Ground-state bootstrap of a Fermi–Pasta–Ulam–Tsingou chain with fixed ends

On the whole of ℝ⁴, with ħ = 1, H = ½(p_x² + p_y² + p_z² + p_w²) + V and
  V = −0.5[x² + (y − x)² + (z − y)² + (w − z)² + w²] + 0.25[x⁴ + (y − x)⁴ + (z − y)⁴ + (w − z)⁴ + w⁴] − 0.5x².
Bound the ground energy E₀ on both sides.

Bounds, including derived ones, are rounded outwards (lower ones down, upper ones up). Widths and growth factors come from the printed numbers.

Expanded, V = 0.5x⁴ − x³y + 1.5x²y² − xy³ + 0.5y⁴ − y³z + 1.5y²z² − yz³ + 0.5z⁴ − z³w + 1.5z²w² − zw³ + 0.5w⁴ − 1.5x² + xy − y² + yz − z² + zw − w². The ground state is invariant under (x, y, z, w) → (−x, −y, −z, −w). The partial derivatives of V are
  V_x = 2x³ − 3x²y + 3xy² − y³ − 3x + y
  V_y = −x³ + 3x²y − 3xy² + 2y³ − 3y²z + 3yz² − z³ + x − 2y + z
  V_z = −y³ + 3y²z − 3yz² + 2z³ − 3z²w + 3zw² − w³ + y − 2z + w
  V_w = −z³ + 3z²w − 3zw² + 2w³ + z − 2w
Stationarity, ⟨[H, O]⟩ = 0, gives
  O = xp_x: ⟨p_x²⟩ = 2⟨x⁴⟩ − 3⟨x³y⟩ + 3⟨x²y²⟩ − ⟨xy³⟩ − 3⟨x²⟩ + ⟨xy⟩
  O = yp_y: ⟨p_y²⟩ = −⟨x³y⟩ + 3⟨x²y²⟩ − 3⟨xy³⟩ + 2⟨y⁴⟩ − 3⟨y³z⟩ + 3⟨y²z²⟩ − ⟨yz³⟩ + ⟨xy⟩ − 2⟨y²⟩ + ⟨yz⟩
  O = zp_z: ⟨p_z²⟩ = −⟨y³z⟩ + 3⟨y²z²⟩ − 3⟨yz³⟩ + 2⟨z⁴⟩ − 3⟨z³w⟩ + 3⟨z²w²⟩ − ⟨zw³⟩ + ⟨yz⟩ − 2⟨z²⟩ + ⟨zw⟩
  O = wp_w: ⟨p_w²⟩ = −⟨z³w⟩ + 3⟨z²w²⟩ − 3⟨zw³⟩ + 2⟨w⁴⟩ + ⟨zw⟩ − 2⟨w²⟩
  O = xp_y − yp_x: −⟨x⁴⟩ + ⟨x³y⟩ − ⟨xy³⟩ − 3⟨xy²z⟩ + 3⟨xyz²⟩ − ⟨xz³⟩ + ⟨y⁴⟩ + ⟨x²⟩ + ⟨xy⟩ + ⟨xz⟩ − ⟨y²⟩ = 0
  O = xp_z − zp_x: −2⟨x³z⟩ + 3⟨x²yz⟩ − ⟨xy³⟩ − 3⟨xyz²⟩ + 2⟨xz³⟩ − 3⟨xz²w⟩ + 3⟨xzw²⟩ − ⟨xw³⟩ + ⟨y³z⟩ + ⟨xy⟩ + ⟨xz⟩ + ⟨xw⟩ − ⟨yz⟩ = 0
So E₀ = ⟨ε⟩, with ε = 1.5x⁴ − 3x³y + 4.5x²y² − 3xy³ + 1.5y⁴ − 3y³z + 4.5y²z² − 3yz³ + 1.5z⁴ − 3z³w + 4.5z²w² − 3zw³ + 1.5w⁴ − 3x² + 2xy − 2y² + 2yz − 2z² + 2zw − 2w².

Every state has ⟨O†O⟩ ≥ 0, and the ground state also has ⟨O†[H, O]⟩ ≥ 0, as O cannot lower its energy. For O = ∂_x + W, with a polynomial W, these are ⟨P⟩ ≥ 0 and ⟨N⟩ ≥ 0, where
  P = xV_x + W² − W_x, N = ½V_xx − 2WV_x + 0.5|∇W|², and likewise in the other variables.

From below:
  O = ∂_x + 0.5x − 0.3y: P₁ = 2x⁴ − 3x³y + 3x²y² − xy³ − 2.75x² + 0.7xy + 0.09y² − 0.5
  O = ∂_y − 0.3x + 0.7y − 0.3z: P₂ = −x³y + 3x²y² − 3xy³ + 2y⁴ − 3y³z + 3y²z² − yz³ + 0.09x² + 0.58xy + 0.18xz − 1.51y² + 0.58yz + 0.09z² − 0.7
  O = ∂_z − 0.3y + 0.6z − 0.3w: P₃ = −y³z + 3y²z² − 3yz³ + 2z⁴ − 3z³w + 3z²w² − zw³ + 0.09y² + 0.64yz + 0.18yw − 1.64z² + 0.64zw + 0.09w² − 0.6
  O = ∂_w − 0.3z + 0.6w: P₄ = −z³w + 3z²w² − 3zw³ + 2w⁴ + 0.09z² + 0.64zw − 1.64w² − 0.6
  ε − 0.5P₁ − 0.5P₂ − 0.5P₃ − 0.5P₄ = 0.5x⁴ − x³y + 1.5x²y² − xy³ + 0.5y⁴ − y³z + 1.5y²z² − yz³ + 0.5z⁴ − z³w + 1.5z²w² − zw³ + 0.5w⁴ − 1.67x² + 1.36xy − 0.09xz − 1.335y² + 1.39yz − 0.09yw − 1.27z² + 1.36zw − 1.225w² + 1.2
This is −1.46 plus a sum of squares, whose exact Gram matrix has size 11.
Hence E₀ ≥ −1.46.

From above:
  O = ∂_x + 1.7x − 0.2y − 0.1z: N₅ = −6.8x⁴ + 11x³y + 0.4x³z − 11.4x²y² − 0.6x²yz + 4.6xy³ + 0.6xy²z − 0.4y⁴ − 0.2y³z + 13.2x² − 7.6xy − 0.6xz + 1.9y² + 0.2yz − 0.03
  O = ∂_y − 0.2x + 2.9y: N₆ = −0.4x⁴ + 7x³y − 18.6x²y² + 18.2xy³ − 1.2xy²z + 1.2xyz² − 0.4xz³ − 11.6y⁴ + 17.4y³z − 17.4y²z² + 5.8yz³ + 1.9x² − 9.6xy + 0.4xz + 14.6y² − 8.8yz + 1.5z² + 3.225
  O = ∂_z − 0.1x + 2.8z − 0.1w: N₇ = −0.2xy³ + 0.6xy²z − 0.6xyz² + 0.4xz³ − 0.6xz²w + 0.6xzw² − 0.2xw³ + 5.6y³z − 0.2y³w − 16.8y²z² + 0.6y²zw + 16.8yz³ − 0.6yz²w − 11.2z⁴ + 17.2z³w − 17.4z²w² + 6.2zw³ − 0.2w⁴ + 0.2xy − 0.4xz + 0.2xw + 1.5y² − 8.6yz + 0.2yw + 14.2z² − 9zw + 1.7w² + 2.93
  O = ∂_w − 0.1z + 2.6w: N₈ = −0.2z⁴ + 5.8z³w − 16.2z²w² + 16zw³ − 10.4w⁴ + 1.7z² − 8.6zw + 13.4w² + 2.385
  −ε − 0.29N₅ − 0.15N₆ − 0.16N₇ − 0.16N₈ = 0.532x⁴ − 1.24x³y − 0.116x³z + 1.596x²y² + 0.174x²yz − 1.032xy³ − 0.09xy²z − 0.084xyz² − 0.004xz³ + 0.096xz²w − 0.096xzw² + 0.032xw³ + 0.356y⁴ − 0.448y³z + 0.032y³w + 0.798y²z² − 0.096y²zw − 0.558yz³ + 0.096yz²w + 0.324z⁴ − 0.68z³w + 0.876z²w² − 0.552zw³ + 0.196w⁴ − 1.113x² + 1.612xy + 0.178xz − 0.032xw − 0.981y² + 0.638yz − 0.032yw − 0.769z² + 0.816zw − 0.416w² − 1.32545
This is −2.54 plus a sum of squares, whose exact Gram matrix has size 11.
Hence E₀ ≤ 2.54.

Give weight 1 to x, y, z and w and weight 2 to each momentum. Both conditions, for all O up to a total weight, and stationarity, for products of two such O, form a semidefinite program in the moments. Its least and greatest ⟨H⟩ bound E₀, and its duals are checked exactly. The width between the bounds is relative to the zero-point energy, E₀ − min V ≈ 2.46.

constraints | free moments | lower | upper | width | seconds
⟨V⟩ with position moments only | 45 | −2.0001 | none | — | 0.05
weight 2, without ⟨O†[H, O]⟩ ≥ 0 | 39 | −1.35 | none | — | 0.07
weight 2 (19 operators) | 39 | −1.35 | 1.61 | 1.2 | 0.1
weight 3 (55 operators) | 143 | 0.462 | 0.94 | 0.19 | 4

Trial states give E₀ ≤ 0.89 (Hartree product) and E₀ ≤ 0.533 (26 oscillator states a variable).

With constraints left out at weight 3, each bound's distance from the opposite end of the best interval, [0.462, 0.533], grows by the factor in brackets:

restriction | lower | upper
no O above weight 2 mixes three variables | 0.457 (×1.1) | 0.94 (×1.0)
⟨O†O⟩ only without momenta | −2.18 (×38) | 1.53 (×2.2)
⟨O†O⟩ only to weight 2 | −1.35 (×27) | 1.60 (×2.4)
no O of weight 3 acts on y | −0.09 (×8.8) | 1.36 (×1.9)
no O of weight 3 acts on w | −0.06 (×8.4) | 1.25 (×1.6)

The same constraints bound other means. The further columns are uncertified.

mean of | certified at weight 3 | a loose optimum at weight 2, without ⟨O†[H, O]⟩ ≥ 0 | Hartree product state
x² | [0.69, 1.57] | 1.990 | 1.20
y² | [0.5, 1.6] | 1.77 | 0.84
z² | [0.48, 1.30] | 1.61 | 0.66
w² | [0.50, 0.86] | 1.14 | 0.61
xy | [0.23, 1.18] | 1.25 | 0.64
zw | [0.14, 0.66] | 0.74 | 0.27
yw | [−0.01, 0.63] | 0.57 | 0.33
x⁴ | [1.4, 3.8] | 3.966 | 2.61
p_x² | [0.45, 0.96] | 0.23 | 0.76

The loose optimum has ⟨x⁴⟩/⟨x²⟩² = 1.00, while the true ratio is in [0.5, 8.0]. The covariance of x and y is in [0.23, 1.18], so they are correlated. The variance of y is at least 0.5, so the dipole sum rule makes its polarizability at least 4 × 0.5² ≥ 1.000.